Shooting with a truncated series for a linear-plus-quadratic potential in three dimensions

(a) A particle in three dimensions has H = −∇² + V with V = r²/5 + r (ħ²/2m = 1). E₀ is its lowest energy. Enclose E₀ with a few terms of a Taylor series.
(b) As in (a), with V = r²/5 + 4r.
(c) As in (a), with V = r²/5 + 9r.

(a) The ground state has no node, so work among radial states. Here ∇²ψ = ψ″ + 2ψ′/r, with weight r².

Solve (H − E)Pφ = 0 by a series P = Σcₙrⁿ with c₀ = 1, and cut it off, leaving (H − E)Pφ = Rφ. If P > 0 and R ≥ 0, Barta's inequality gives E₀ ≥ E. If R ≤ 0 up to a first zero of P, then Pφ cut off there is a trial state, and E₀ ≤ E.

With E = 2 and φ = e^(−3r/2), n(n + 1)cₙ = 3ncₙ₋₁ − (17/4)cₙ₋₂ + cₙ₋₃ + (1/5)cₙ₋₄. So c₁ = 3/2 and c₂ = (9 − 17/4)/6 = 19/24. Stopping there,
  P = 19r²/24 + 3r/2 + 1 > 0
  R = 19r⁴/120 + 131r³/120 − 799r²/480 + 7r/4 = r(r − 1)²(19r/120 + 169/120) + 159r²/160 + 41r/120 ≥ 0
so E₀ ≥ 2.

With E = 5/2 and φ = e^(−r), n(n + 1)cₙ = 2ncₙ₋₁ − (7/2)cₙ₋₂ + cₙ₋₃ + (1/5)cₙ₋₄. So c₁ = 2/2 = 1, c₂ = (4 − 7/2)/6 = 1/12, c₃ = (1/2 − 7/2 + 1)/12 = −1/6, c₄ = (−4/3 − 7/24 + 1 + 1/5)/20 = −17/800 and c₅ = (−17/80 + 7/12 + 1/12 + 1/5)/30 = 157/7200. Stopping there,
  P = 157r⁵/7200 − 17r⁴/800 − r³/6 + r²/12 + r + 1 = (r − 3)²(157r³/7200 + 263r²/2400 + 5r/27 + 1/9) + 2363r³/21600 + 233r²/2400 > 0
  R = 157r⁷/36000 + 79r⁶/4500 − 377r⁵/2880 + 893r⁴/4800 = (157/36000)r⁵(r − 2)² + (7/200)r⁴(r − 9/4)² + 659r⁵/72000 + 17r⁴/1920 ≥ 0
so E₀ ≥ 5/2 = 2.5.

With E = 7/2 and φ = e^(−3r/2), n(n + 1)cₙ = 3ncₙ₋₁ − (23/4)cₙ₋₂ + cₙ₋₃ + (1/5)cₙ₋₄. So c₁ = 3/2, c₂ = (9 − 23/4)/6 = 13/24, c₃ = (39/8 − 69/8 + 1)/12 = −11/48 and c₄ = (−11/4 − 299/96 + 3/2 + 1/5)/20 = −1999/9600. Stopping there,
  P(3) = 1 + 9/2 + 39/8 − 99/16 − 53973/3200 < 0
  −R = 1999r⁶/48000 + 813r⁵/3200 − 13779r⁴/12800 + 617r³/640 = r³(r − 3/2)²(1999r/48000 + 379/1000) + r³(1781/16000 − 531r/16000) ≥ 0 up to r = 3
so E₀ ≤ 7/2 = 3.5.

So 2.50 ≤ E₀ ≤ 3.50, a gap of 35% of the zero-point energy. Numerically (uncertified) E₀ ≈ 2.823. On the same scale the lower bounds 2.00 and 2.50 miss it by 29% and 11%, and the upper by 24%.

(b) With E = 5 and φ = e^(−r), n(n + 1)cₙ = 2ncₙ₋₁ − 6cₙ₋₂ + 4cₙ₋₃ + (1/5)cₙ₋₄. So c₁ = 2/2 = 1, c₂ = (4 − 6)/6 = −1/3, c₃ = (−2 − 6 + 4)/12 = −1/3 and c₄ = (−8/3 + 2 + 4 + 1/5)/20 = 53/300. Stopping there,
  P = 53r⁴/300 − r³/3 − r²/3 + r + 1 = (r − 2)²(53r²/300 + 28r/75 + 1/4) + 61r²/300 + 38r/75 > 0
  R = 53r⁶/1500 + 16r⁵/25 − 123r⁴/50 + 79r³/30 = r³(r − 2)²(53r/1500 + 79/120) + 123r⁵/1000 + 4r⁴/125 ≥ 0
so E₀ ≥ 5.

With E = 7 and φ = e^(−2r), n(n + 1)cₙ = 4ncₙ₋₁ − 11cₙ₋₂ + 4cₙ₋₃ + (1/5)cₙ₋₄. So c₁ = 4/2 = 2, c₂ = (16 − 11)/6 = 5/6 and c₃ = (10 − 22 + 4)/12 = −2/3. Stopping there,
  P(3) = 1 + 6 + 15/2 − 18 < 0
  −R = 2r⁵/15 + 5r⁴/2 − 166r³/15 + 349r²/30 = (2/15)r³(r − 2)² + (91/30)r²(r − 174/91)² + 1483r²/2730 ≥ 0 up to r = 3
so E₀ ≤ 7.

So 5.00 ≤ E₀ ≤ 7.00, a gap of 33% of the zero-point energy. Numerically (uncertified) E₀ ≈ 6.114. On the same scale the lower bound misses it by 18%, and the upper by 14%.

(c) With E = 9 and φ = e^(−2r), n(n + 1)cₙ = 4ncₙ₋₁ − 13cₙ₋₂ + 9cₙ₋₃ + (1/5)cₙ₋₄. So c₁ = 4/2 = 2, c₂ = (16 − 13)/6 = 1/2, c₃ = (6 − 26 + 9)/12 = −11/12, c₄ = (−44/3 − 13/2 + 18 + 1/5)/20 = −89/600 and c₅ = (−89/30 + 143/12 + 9/2 + 2/5)/30 = 277/600. Stopping there,
  P = 277r⁵/600 − 89r⁴/600 − 11r³/12 + r²/2 + 2r + 1 = (r − 3/2)²(277r³/600 + 371r²/300 + 40r/27 + 4/9) + 5899r³/21600 + 687r²/400 > 0
  R = 277r⁷/3000 + 1547r⁶/375 − 188r⁵/25 + 583r⁴/120 = r⁴(r − 1)²(277r/3000 + 431/100) + 3023r⁵/3000 + 329r⁴/600 ≥ 0
so E₀ ≥ 9.

With E = 12 and φ = e^(−5r/2), n(n + 1)cₙ = 5ncₙ₋₁ − (73/4)cₙ₋₂ + 9cₙ₋₃ + (1/5)cₙ₋₄. So c₁ = 5/2, c₂ = (25 − 73/4)/6 = 9/8 and c₃ = (135/8 − 365/8 + 9)/12 = −79/48. Stopping there,
  P(2) = 1 + 5 + 9/2 − 79/6 < 0
  −R = 79r⁵/240 + 1167r⁴/80 − 7807r³/192 + 14759r²/480 = r²(r − 3/2)²(79r/240 + 543/40) + 2r²(r − 65/384)² + 54139r²/368640 ≥ 0 up to r = 2
so E₀ ≤ 12.

So 9.0 ≤ E₀ ≤ 12.0, a gap of 29% of the zero-point energy. Numerically (uncertified) E₀ ≈ 10.25. On the same scale the lower bound misses it by 12%, and the upper by 17%.